Weighted cluster bounds for the t–J model on the cubic lattice of linked octahedra at n = 1/2

Spin-½ electrons move on an infinite three-dimensional lattice with sites A, B, C, D, E and F in each cell, and the operators c are projected so that no site is doubly occupied. Each cell's bonds, with the far end's cell offset in brackets, are of two types:
  α: A–B, A–C, A–E, A–F, B–C, B–D, B–F, C–D, C–E, D–E, D–F, E–F
  β: A–D(1,0,0), B–E(0,1,0), C–F(0,0,1)
Each site has five bonds.

  H = Σ_bonds [−t T_ij + J(S_i·S_j − (1/4) n_i n_j)],

with T_ij = Σ_σ (c†_iσ c_jσ + h.c.), n_i = n_i↑ + n_i↓ and S_i the spin at i. Here t = −1 and J = 1. There are n = 1/2 electrons per site, or 3 per cell, and e is the ground-state energy per site. How well do clusters of 2 to 10 sites bound e from below?

Bounds are rounded outwards (lower ones down, upper ones up). Unless stated otherwise, gaps and percentages come from the printed numbers.

Single bonds. First write H as a sum of two-site operators h.
  α, 12 per cell: h = T_12 + S_1·S_2 − 0.25 n_1 n_2. With N = 0 to 2 electrons the lowest levels are 0, −1 and −1.
  β, 3 per cell: the same h as α.
The minima add, so e ≥ [12 × (−1) + 3 × (−1)]/6 = −2.5000.

Upper bounds come from trial states. Uncorrelated sites, filled at random, have energy −0.15625. A Fermi sea with one fixed spin direction on each site (a net spin of 0.25 per site) gives e ≤ −0.8806. Separate rods holding 13/15 of the bonds, in matrix-product states of bond dimension 120, give e ≤ −1.0059. A gap is the distance from a lower bound to −1.0059, relative to the energy −0.15625 + 1.0059 ≈ 0.8497 gained over the uncorrelated sites.

Anderson's clusters. Averaging a ground state over the lattice's symmetries keeps its energy and gives equivalent terms equal means. All sites are equivalent. So if a cluster operator h has the same total coefficient, for each type of term, as one cell of H − μ Σ n_i, then 6e − 3μ = ⟨h⟩, which is at least the lowest level λ of h over all sectors of particle number and Sᶻ. Each bound has its own best μ, and a cluster's means refer to a mixture of the lowest states of h with the right density. The table gives the lower bound on e when each total is shared equally, and when the shares are optimized. Sites are named by position, so B100 is site B of cell (1,0,0).
row | sites | shape | bonds | largest sector | equal weights | optimized | gap | seconds
(a) | A000 B000 E010 | path | 1α 1β | 6 | −2.2808 | −2.2271 | 144% | <0.1
(b) | A000 B000 C000 F001 | triangle, one dangling site | 3α 1β | 12 | −1.6010 | −1.4167 | 48% | <0.1
(c) | A000 B000 C000 D000 F001 | two triangles, one dangling site | 5α 1β | 30 | −1.5596 | −1.3652 | 42% | 0.1
(d) | A000 B000 C000 D000 E000 F001 | four triangles, one dangling site | 8α 1β | 90 | −1.5087 | −1.3162 | 37% | 0.1
(e) | A000 B000 C000 D000 E000 F000 F001 | eight triangles, one dangling site | 12α 1β | 210 | −1.3410 | −1.3092 | 36% | 0.3
(f) | A000 B000 C000 D000 E000 F000 F001 E010 | eight triangles, two dangling sites | 12α 2β | 560 | −1.3546 | −1.2940 | 34% | 0.9
(g) | A000 B000 C000 D000 E000 F000 A001 B001 F001 | nine triangles | 15α 1β | 1680 | −1.3652 | −1.2806 | 32% | 2
(h) | A000 B000 C000 D000 E000 F000 F001 E010 D100 | eight triangles, three dangling sites | 12α 3β | 1680 | −1.3219 | −1.2535 | 29% | 2
(i) | A000 B000 C000 D000 E000 F000 A001 B001 D001 F001 | ten triangles | 17α 1β | 4200 | −1.3923 | −1.2691 | 31% | 4
(j) | A010 B100 A110 B110 C110 D110 E110 F110 E120 D210 | eight triangles, four dangling sites | 12α 4β | 4200 | −1.3166 | −1.2250 | 26% | 2
With equal weights (f), (g) and (i) each lose to some smaller cluster. Optimized, (d) with 6 sites beats every equal-weight row. At equal size, optimized (h) beats (g) and (j) beats (i) despite having fewer bonds.

Number the sites as listed, from 1. Row (a) has bonds α 12, β 23. Its optimized weights, at μ = −2.5, round to
  h = 12 T_12 + 3 T_23 + 12 S_1·S_2 + 3 S_2·S_3 − 3 n_1 n_2 − 0.75 n_2 n_3 + 6 n_1 + 7.5 n_2 + 1.5 n_3.
With 0, 1, 2, … electrons the lowest levels are about 0.00, −5.862, −5.862, 2.09. The proved minimum gives e ≥ [−5.8621 − 2.5 × 3]/6 ≥ −2.2271.

Row (c) has bonds α 12 13 23 24 34, β 35. Its optimized weights, at μ = −1.84, round to
  h = 3.62(T_12 + T_24)/2 + 4.21(T_13 + T_34)/2 + 4.17 T_23 + 3 T_35 + 4.11(S_1·S_2 + S_2·S_4)/2 + 2.4(S_1·S_3 + S_3·S_4)/2 + 5.49 S_2·S_3 + 3 S_3·S_5 − 2.48(n_1 n_2 + n_2 n_4)/2 − 0.11(n_1 n_3 + n_3 n_4)/2 − 0.41 n_2 n_3 − 0.75 n_3 n_5 + 2.9(n_1 + n_4)/2 + 3.59 n_2 + 3.43 n_3 + 1.12 n_5.
The levels are about 0.00, −2.47, −2.671, −2.674, −2.07, 2.07. The proved minimum gives e ≥ [−2.6738 − 1.84 × 3]/6 ≥ −1.3657. A separate certificate, not shown, has less rounded coefficients, and its own minimum over all particle numbers gives −1.3652.

Row (d) has bonds α 12 13 15 23 24 34 35 45, β 36. Its optimized weights, at μ = −1.71, round to
  h = 3.57(T_12 + T_15 + T_24 + T_45)/4 + 8.43(T_13 + T_23 + T_34 + T_35)/4 + 3 T_36 + 3.84(S_1·S_2 + S_1·S_5 + S_2·S_4 + S_4·S_5)/4 + 8.16(S_1·S_3 + S_2·S_3 + S_3·S_4 + S_3·S_5)/4 + 3 S_3·S_6 − 2.32(n_1 n_2 + n_1 n_5 + n_2 n_4 + n_4 n_5)/4 − 0.68(n_1 n_3 + n_2 n_3 + n_3 n_4 + n_3 n_5)/4 − 0.75 n_3 n_6 + 5.59(n_1 + n_2 + n_4 + n_5)/4 + 3.36 n_3 + 1.31 n_6.
The levels are about 0.00, −2.33, −2.765, −2.767, −2.769, −1.72, 2.34. The proved minimum gives e ≥ [−2.7687 − 1.71 × 3]/6 ≥ −1.3165. A separate certificate with less rounded coefficients gives −1.3162.

Row (h) has bonds α 12 13 15 16 23 24 26 34 35 45 46 56, β 19 28 37. In its certificate, at μ = −1.04, h is the sum over rows of the coefficient times the average of the operators.
operators | equal share | mean at equal shares (uncertified) | optimized coefficient, rounded
T_ij on α bonds, total 12:
  T_12, T_13, T_23 | 1/4 | −0.34 | 5.25
  T_15, T_16, T_24, T_26, T_34, T_35 | 1/2 | −0.37 | 5.14
  T_45, T_46, T_56 | 1/4 | −0.44 | 1.61
S_i·S_j on α bonds, total 12:
  S_1·S_2, S_1·S_3, S_2·S_3 | 1/4 | −0.02 | 4.88
  S_1·S_5, S_1·S_6, S_2·S_4, S_2·S_6, S_3·S_4, S_3·S_5 | 1/2 | −0.05 | 4.95
  S_4·S_5, S_4·S_6, S_5·S_6 | 1/4 | −0.01 | 2.17
n_i n_j on α bonds, total −3:
  n_1 n_2, n_1 n_3, n_2 n_3 | 1/4 | 0.34 | −1.51
  n_1 n_5, n_1 n_6, n_2 n_4, n_2 n_6, n_3 n_4, n_3 n_5 | 1/2 | 0.33 | −0.68
  n_4 n_5, n_4 n_6, n_5 n_6 | 1/4 | 0.31 | −0.81
n_i, total 6.24:
  n_1, n_2, n_3 | 1/3 | 0.61 | 4.67
  n_4, n_5, n_6 | 1/3 | 0.60 | 1.41
  n_7, n_8, n_9 | 1/3 | 0.29 | 0.16
The terms that leave no choice add 3(T_19 + T_28 + T_37)/3 + 3(S_1·S_9 + S_2·S_8 + S_3·S_7)/3 − 0.75(n_1 n_9 + n_2 n_8 + n_3 n_7)/3.
The levels are about 0.00, −1.42, −2.85, −3.68, −4.401, −4.400, −4.29, −4.15, −3.45, −1.29. The proved minimum gives e ≥ [−4.4013 − 1.04 × 3]/6 ≥ −1.2536. A separate certificate with less rounded coefficients gives −1.2535. Equal weights let ⟨n_1⟩ exceed ⟨n_7⟩ by 0.32, and the optimum brings both to about 0.50.

Reweighting (h) gains 0.0684, or 22% of its gap at equal weights. By the unrounded bounds of separate runs, reweighting only n_i gives 85% of that gain, only T_ij gives 7%, only S_i·S_j gives 2% and only n_i n_j gives 1%. Reweighting all but n_i gives 12%, all but T_ij gives 90%, all but S_i·S_j gives 97% and all but n_i n_j gives 99%.

The gap 0.2476 of (h) splits among the terms of H by the difference of their uncertified means:
term | coefficient per site | mean in the bound | in the best trial state | part of the gap
T_ij on α bonds | 2 | −0.3617 | −0.3467 | 0.030
T_ij on β bonds | 0.5 | −0.6102 | −0.2002 | 0.205
S_i·S_j on α bonds | 2 | −0.0226 | −0.0353 | −0.025
n_i n_j on α bonds | −0.5 | 0.2195 | 0.2152 | 0.002
S_i·S_j on β bonds | 0.5 | −0.0955 | −0.0120 | 0.042
n_i n_j on β bonds | −0.125 | 0.1781 | 0.2267 | −0.006

Result: −1.2250 ≤ e ≤ −1.0059, a gap of 26%. The lower bound comes from row (j), by a separate certificate that is not shown. The best mean-field energy found, −0.8806, is too high by 0.1253 to 0.3444.